The best order of 5 unequal ions in a linear harmonic trap

5 classical particles move on the x axis: 1 of kind A (charge q = 1, trap energy 0.5x² + 0.1x), 2 of kind B (charge q = 2, trap energy x² − 0.4x) and 2 of kind C (charge q = 4, trap energy 2x²). A pair at distance r adds qq′/r. Find the order in the ground state, and enclose its energy E₀.

Bounds, including the cost of other orders, are rounded outwards (lower ones down, upper ones up), and the closest rival's energy down and its slack up. Percentages come from the printed bounds.

In a fixed order each pair energy is convex in x′ − x, so it lies above its tangent at trial positions, a constant force qq′/r². The particles then decouple. With G the net force on one from the others and the linear term, minimizing kx²/2 − Gx, where k = q, gives E ≥ E_trial − Σ (kx − G)²/(2k) for that whole order. Take ACCBB at −2.8, −1.4, 0.2, 1.5, 2.7. For each later particle, a row gives the distance, the pair energy and the force on that particle.
A₁ | 1.4, 2.857, 2.041 | 3, 1.333, 0.444 | 4.3, 0.465, 0.108 | 5.5, 0.364, 0.066
C₂ | 1.6, 10, 6.25 | 2.9, 2.759, 0.951 | 4.1, 1.951, 0.476
C₃ | 1.3, 6.154, 4.734 | 2.5, 3.2, 1.28
B₄ | 1.2, 3.333, 2.778
particle | G | kx | slack
A₁ | −2.759 | −2.8 | 0.00084
C₂ | −5.636 | −5.6 | 0.00016
C₃ | 0.68 | 0.8 | 0.0018
B₄ | 3.415 | 3 | 0.043
B₅ | 5 | 5.4 | 0.040
The rows' pair energies sum to 5.019 + 14.71 + 9.354 + 3.333, and the trap adds 15.500. The minimum for ACCBB is therefore in [47.830, 47.917].

trial for ACCBB | lower | upper | gap/E₀
equal spacing 1.4 from −2.8, matched to the equilibrium | 45.5 | 48.5 | 6.3%
equilibrium rounded to 0.1 | 47.830 | 47.917 | 0.18%
equilibrium rounded to 0.01 | 47.9022 | 47.9053 | 0.0065%
equilibrium rounded to 0.001 | 47.904721 | 47.904743 | 4.6×10⁻⁵%

The closest rival, ACBCB, taken at −2.8, −1.4, −0.1, 1.1, 2.6, has the unbalanced forces 0.053, −0.153, −0.496, 0.423, −0.127, so it can't go below its energy less its slack, 48.779 − 0.093 = 48.686. Certifying all 30 orders at their equilibria, in interval arithmetic, took 0.03 s. The table has the lowest 14 and the highest two.
rank | order | spacings | E, at least
1 | ACCBB | 1.39, 1.60, 1.32, 1.15 | 47.904740
2 | ACBCB | 1.38, 1.29, 1.24, 1.48 | 48.766
3 | CACBB | 1.10, 1.06, 1.30, 1.14 | 48.835
4 | ABCCB | 1.07, 1.31, 1.56, 1.50 | 49.08
5 | CCABB | 1.63, 1.03, 0.82, 1.12 | 49.10
6 | CCBAB | 1.64, 1.25, 0.81, 0.91 | 49.36
7 | CCBBA | 1.64, 1.27, 1.03, 0.98 | 49.44
8 | BACCB | 0.89, 1.09, 1.56, 1.50 | 49.73
9 | CABCB | 1.07, 0.80, 1.21, 1.48 | 49.79
10 | CBCAB | 1.33, 1.22, 1.09, 0.95 | 49.94
11 | BCCAB | 1.42, 1.55, 1.10, 0.95 | 49.98
12 | BCACB | 1.40, 1.03, 1.05, 1.48 | 50.05
13 | CBCBA | 1.33, 1.23, 1.34, 0.99 | 50.07
14 | BCCBA | 1.42, 1.56, 1.35, 1.00 | 50.12
29 | BBCAC | 1.10, 1.23, 1.03, 1.10 | 52.21
30 | BBACC | 1.08, 0.77, 1.00, 1.61 | 52.24
The first equilibrium's energy is at most 47.904741. So 47.904740 ≤ E₀ ≤ 47.904741, and the ground state is ACCBB. Any other order costs at least 0.86 more, about 1.8% of E₀.